Density-matrix bounds for H₃SiNH₂⁺ as the Si–N bond stretches, (7e, 7o)

The model geometry is Cs, with these bond lengths in Å: Si–N 1.85; N–H1 1.02; N–H2 1.02; Si–H3 1.47; Si–H4, Si–H5 1.48. Angles: H3–Si–N 105°, H4–Si–N 101°, H1–N–Si 125°, H2–N–Si 123°. Dihedrals: H4–Si–N–H1 122°, H3–Si–N–H1 0°, H2–N–Si–H3 180°. From there Si–N is set to r = 1.6, 1.85, 2.2, 2.7, 3.1 and 3.7 Å, the pieces moving rigidly. At each point H is the Coulomb Hamiltonian of 7 electrons in the 7 natural orbitals of a ²A″ CASSCF/cc-pVDZ solution, with 9 inner orbitals (8 a′, 1 a″) kept full. This finite model is defined by its integrals in double precision, and its lower bounds say nothing about the continuum.

Orbitals at 1.85 Å (Cs labels; main atomic weights):
1 (a′): σ(Si–N); N 2p 34%, Si 3s 21%, H4/H5 1s 15%
2 (a′): σ(Si–N, Si–H); H4/H5 1s 34%, Si 3p 24%, N 2p 20%
3 (a″): σ(Si–H4, Si–H5); H4/H5 1s 52%, Si 3p 43%
4 (a″): N 2p
5 (a′): σ*(Si–N, Si–H); H4/H5 1s 40%, Si 3s 39%
6 (a″): σ*(Si–H4, Si–H5); Si 3p 51%, H4/H5 1s 41%
7 (a′): σ*(Si–N); Si 3p 55%, N 2p 9%, non-valence 24%

E(r) is H's lowest doublet eigenvalue, in millihartree (mEh) from −346.009 hartree. The correlation energy will mean its depth below Φ, the high-spin determinant of these orbitals with most weight in that state. How do the lower bounds hold up along this path, and what do they prove about its shape?

Energy bounds are rounded outwards (lower ones down, upper ones up). The gaps and percentages that follow come from the printed numbers, and are rounded up where marked ≤.

⟨H⟩ is linear in the one- and two-electron density matrices (the moments), so its minimum under conditions that every state obeys is a lower bound, here certified in interval arithmetic. The minimizing moments are called the optimum. With annihilators a, occupations n = a†a and their total N, ⟨B†B⟩ ≥ 0 for any linear combination B of monomials aa (D), a†a† (Q) or a†a (G). For aaa (T1) or a†aa (T2), the three-electron terms cancel in ⟨B†B + BB†⟩ ≥ 0. With S_z = S = 1/2, the sum rules are ⟨X(N↑ − 4)⟩ = ⟨X(N↓ − 3)⟩ = ⟨XS₊⟩ = 0 for X = 1 or a†a.

Full CI gives the trial state Ψ (²A″), which is numerically exact, so the gaps below are the lower bounds' own slack.
r | natural occupations | weight of Φ | correlation energy | E ≤
1.6 Å | 1.99 1.98 1.97 1.00 0.02 0.02 0.01 | 0.96 | 49.9 | −5.236
1.85 Å | 1.99 1.98 1.98 1.00 0.03 0.02 0.01 | 0.97 | 45.6 | −45.561
2.2 Å | 1.98 1.98 1.97 1.00 0.03 0.02 0.02 | 0.97 | 47.6 | −37.458
2.7 Å | 1.98 1.97 1.97 1.00 0.04 0.02 0.02 | 0.96 | 48.6 | −1.117
3.1 Å | 1.98 1.98 1.97 1.00 0.03 0.02 0.02 | 0.97 | 46.7 | 23.153
3.7 Å | 1.99 1.98 1.97 1.00 0.03 0.02 0.01 | 0.97 | 43.9 | 46.102

Lower bounds, with each gap as a share of the correlation energy:
r | DQ | DQG | DQG+T1 | DQG+T1+T2
1.6 Å | −86.5 (163%) | −11.68 (13%) | −6.578 (2.7%) | −5.325 (0.18%)
1.85 Å | −109.6 (140%) | −49.84 (9.4%) | −46.329 (1.7%) | −45.604 (0.094%)
2.2 Å | −112.5 (158%) | −40.41 (6.2%) | −37.934 (1.0%) | −37.478 (0.042%)
2.7 Å | −122.7 (250%) | −2.788 (3.4%) | −1.371 (0.52%) | −1.127 (0.021%)
3.1 Å | −99.9 (263%) | 22.292 (1.8%) | 23.013 (0.30%) | 23.147 (0.013%)
3.7 Å | −81.8 (291%) | 45.781 (0.73%) | 46.053 (0.11%) | 46.100 (≤ 0.0046%)
mean seconds | 0.3 | 0.5 | 0.9 | 7.4

Next is the DQG optimum, uncertified. An eigenvalue is the least value of a condition's mean square over B with coefficients of norm 1 (– if above −10⁻⁵).
r | DQG gap | largest difference from Ψ's occupations | T1 eigenvalue | T2 eigenvalue | gap closed by T1
1.6 Å | 6.444 | 0.0053 | −0.0047 | −0.0078 | 79%
1.85 Å | 4.279 | 0.0031 | −0.0043 | −0.0069 | 82%
2.2 Å | 2.952 | 0.0026 | −0.0045 | −0.0072 | 84%
2.7 Å | 1.671 | 0.0018 | −0.0032 | −0.0060 | 85%
3.1 Å | 0.861 | 0.0011 | −0.0018 | −0.0036 | 84%
3.7 Å | 0.321 | 0.0007 | −0.00078 | −0.0014 | 85%

At 1.6 Å, where the DQG gap is largest in mEh, Ψ has the leading weights |2221000⟩ 0.965, |2211010⟩ 0.0053, |2111110⟩ 0.0048 (digits are occupations of that point's natural orbitals, in order). The DQG optimum violates T2, for example on orbitals 1 [σ(Si–N)], 2, 3 [σ(Si–H4, Si–H5)], 4 [on N], 5 [σ*(Si–H4, Si–H5)] and 7 [σ*(Si–N)]. Take B₁ = a†₄↓a₂↑a₁↑, B₂ = a†₃↓a₅↑a₁↑ and B₃ = a†₃↓a₇↑a₁↑ (braces are anticommutators).
rounded mean of | Ψ | DQG
{B₁†, B₁} = n₁↑n₂↑(1−n₄↓) + (1−n₁↑)(1−n₂↑)n₄↓ = n₄↓ + n₁↑n₂↑ − n₁↑n₄↓ − n₂↑n₄↓ | 0.9762 | 0.9741
{B₂†, B₂} = n₁↑(1−n₃↓)n₅↑ + (1−n₁↑)n₃↓(1−n₅↑) | 0.0083 | 0.0076
{B₃†, B₃} = n₁↑(1−n₃↓)n₇↑ + (1−n₁↑)n₃↓(1−n₇↑) | 0.0014 | 0.0012
{B₁†, B₂} = [n₁↑ + (1−n₁↑)]a†₂↑a†₃↓a₅↑a₄↓ = a†₂↑a†₃↓a₅↑a₄↓ | 0.0329 | 0.0235
{B₁†, B₃} = [n₁↑ + (1−n₁↑)]a†₂↑a†₃↓a₇↑a₄↓ = a†₂↑a†₃↓a₇↑a₄↓ | −0.0193 | −0.0370
{B₂†, B₃} = [n₁↑(1−n₃↓) − (1−n₁↑)n₃↓]a†₅↑a₇↑ = (n₁↑ − n₃↓)a†₅↑a₇↑ | 0.0009 | 0.0020
For B = B₁ − 5B₂ + 15B₃, the last column gives ⟨B†B + BB†⟩ = 0.9741 + 25×0.0076 + 225×0.0012 − 10×0.0235 − 30×0.0370 − 150×0.0020 = −0.2109, against 0.4557 in Ψ. Alone, this 3×3 block gives E ≥ −11.66, closing 0.3% of the gap.

That optimum also violates T1, for example on orbitals 4 [on N] and 5, 6 [σ*(Si–H4, Si–H5)]. Take B₁ = a₅↓a₅↑a₄↑ and B₂ = a₆↑a₄↓a₄↑.
rounded mean of | Ψ | DQG
{B₁†, B₁} = n₄↑n₅↑n₅↓ + (1−n₄↑)(1−n₅↑)(1−n₅↓) = 1 − n₄↑ − n₅↑ − n₅↓ + n₄↑n₅↑ + n₄↑n₅↓ + n₅↑n₅↓ | 0.0106 | 0.0107
{B₂†, B₂} = n₄↑n₄↓n₆↑ + (1−n₄↑)(1−n₄↓)(1−n₆↑) | 0.0021 | 0.0001
{B₁†, B₂} = [n₄↑ + (1−n₄↑)]a†₅↑a†₅↓a₆↑a₄↓ = a†₅↑a†₅↓a₆↑a₄↓ | 0.0036 | 0.0036
In the last column the cross term's size exceeds the Cauchy–Schwarz limit √(0.0107×0.0001) = 0.0010. For B = B₁ − 2B₂, ⟨B†B + BB†⟩ = 0.0107 + 4×0.0001 − 4×0.0036 = −0.0033, against 0.0046 in Ψ. Alone, this 2×2 block gains next to nothing.

At 1.85 Å, Ψ has the leading weights |2221000⟩ 0.969, |2111110⟩ 0.0048, |2201200⟩ 0.0027. The DQG optimum violates T1, for example on orbitals 1 [σ(Si–N)], 2 [σ(Si–N, Si–H)], 3 [σ(Si–H4, Si–H5)], 5 [σ*(Si–N, Si–H)] and 7 [σ*(Si–N)]. Take B₁ = a₅↑a₃↓a₁↓, B₂ = a₅↑a₃↓a₂↓ and B₃ = a₇↑a₃↓a₂↓.
rounded mean of | Ψ | DQG
{B₁†, B₁} = n₁↓n₃↓n₅↑ + (1−n₁↓)(1−n₃↓)(1−n₅↑) = 1 − n₁↓ − n₃↓ − n₅↑ + n₁↓n₃↓ + n₁↓n₅↑ + n₃↓n₅↑ | 0.0048 | 0.0043
{B₂†, B₂} = n₂↓n₃↓n₅↑ + (1−n₂↓)(1−n₃↓)(1−n₅↑) | 0.0035 | 0.0034
{B₃†, B₃} = n₂↓n₃↓n₇↑ + (1−n₂↓)(1−n₃↓)(1−n₇↑) | 0.0039 | 0.0015
{B₁†, B₂} = [n₃↓n₅↑ − (1−n₃↓)(1−n₅↑)]a†₁↓a₂↓ = −(1 − n₃↓ − n₅↑)a†₁↓a₂↓ | −0.0015 | −0.0017
{B₁†, B₃} = [n₃↓ + (1−n₃↓)]a†₁↓a†₅↑a₇↑a₂↓ = a†₁↓a†₅↑a₇↑a₂↓ | −0.0021 | −0.0020
{B₂†, B₃} = [n₂↓n₃↓ − (1−n₂↓)(1−n₃↓)]a†₅↑a₇↑ = −(1 − n₂↓ − n₃↓)a†₅↑a₇↑ | −0.0018 | −0.0027
For B = B₁ + B₂ + B₃, the last column gives ⟨B†B + BB†⟩ = 0.0043 + 0.0034 + 0.0015 − 2×0.0017 − 2×0.0020 − 2×0.0027 = −0.0036, against 0.0014 in Ψ. Alone, this 3×3 block gives E ≥ −49.81, closing 0.7% of the gap.

That optimum also violates T2, for example on orbitals 1 [σ(Si–N)], 2 [σ(Si–N, Si–H)], 3 [σ(Si–H4, Si–H5)], 4 [N 2p] and 7 [σ*(Si–N)]. Take B₁ = a†₃↑a₇↓a₄↓, B₂ = a†₃↑a₃↓a₁↓ and B₃ = a†₃↑a₃↓a₂↓.
rounded mean of | Ψ | DQG
{B₁†, B₁} = (1−n₃↑)n₄↓n₇↓ + n₃↑(1−n₄↓)(1−n₇↓) = n₃↑ − n₃↑n₄↓ − n₃↑n₇↓ + n₄↓n₇↓ | 0.9796 | 0.9797
{B₂†, B₂} = n₁↓(1−n₃↑)n₃↓ + (1−n₁↓)n₃↑(1−n₃↓) | 0.0038 | 0.0036
{B₃†, B₃} = n₂↓(1−n₃↑)n₃↓ + (1−n₂↓)n₃↑(1−n₃↓) | 0.0018 | 0.0017
{B₁†, B₂} = [(1−n₃↑) + n₃↑]a†₄↓a†₇↓a₃↓a₁↓ = a†₄↓a†₇↓a₃↓a₁↓ | 0.0106 | 0.0035
{B₁†, B₃} = [(1−n₃↑) + n₃↑]a†₄↓a†₇↓a₃↓a₂↓ = a†₄↓a†₇↓a₃↓a₂↓ | −0.0186 | −0.0371
{B₂†, B₃} = [(1−n₃↑)n₃↓ − n₃↑(1−n₃↓)]a†₁↓a₂↓ = −(n₃↑ − n₃↓)a†₁↓a₂↓ | −0.0022 | −0.0022
For B = B₁ + 9B₂ + 18B₃, the last column gives ⟨B†B + BB†⟩ = 0.9797 + 81×0.0036 + 324×0.0017 + 18×0.0035 − 36×0.0371 − 324×0.0022 = −0.1633, against 0.6790 in Ψ. Alone, this 3×3 block gains next to nothing.

At 3.7 Å, Ψ has the leading weights |2221000⟩ 0.969, |2111110⟩ 0.010, |2201200⟩ 0.0054. The DQG optimum violates T2, for example on orbitals 4 [N 2p] and 6 [σ*(Si–H4, Si–H5)]. For B = a†₆↑a₄↓a₄↑, {B†, B} = n₄↑n₄↓(1−n₆↑) + (1−n₄↑)(1−n₄↓)n₆↑ = n₆↑ + n₄↑n₄↓ − n₄↑n₆↑ − n₄↓n₆↑ has the rounded mean 0.0000 in Ψ, but −0.0004 in that optimum. Alone, this inequality, the better of two tried, gives E ≥ 45.783, closing 0.6% of the gap.

One point's lower bound and another's upper bound enclose E(3.7 Å) − E(1.85 Å), which the trial energies put at 91.663.
conditions | at least | at most | width over that
DQG | 45.781 − (−45.561) = 91.342 | 46.102 − (−49.84) = 95.942 | 5.0%
DQG+T1 | 46.053 − (−45.561) = 91.614 | 46.102 − (−46.329) = 92.431 | 0.89%
DQG+T1+T2 | 46.100 − (−45.561) = 91.661 | 46.102 − (−45.604) = 91.706 | 0.049%
DQG proves that 1.85 Å is the lowest of these points in this orbital space, whereas DQ cannot rule out 1.6 Å, 2.2 Å, 2.7 Å, 3.1 Å or 3.7 Å.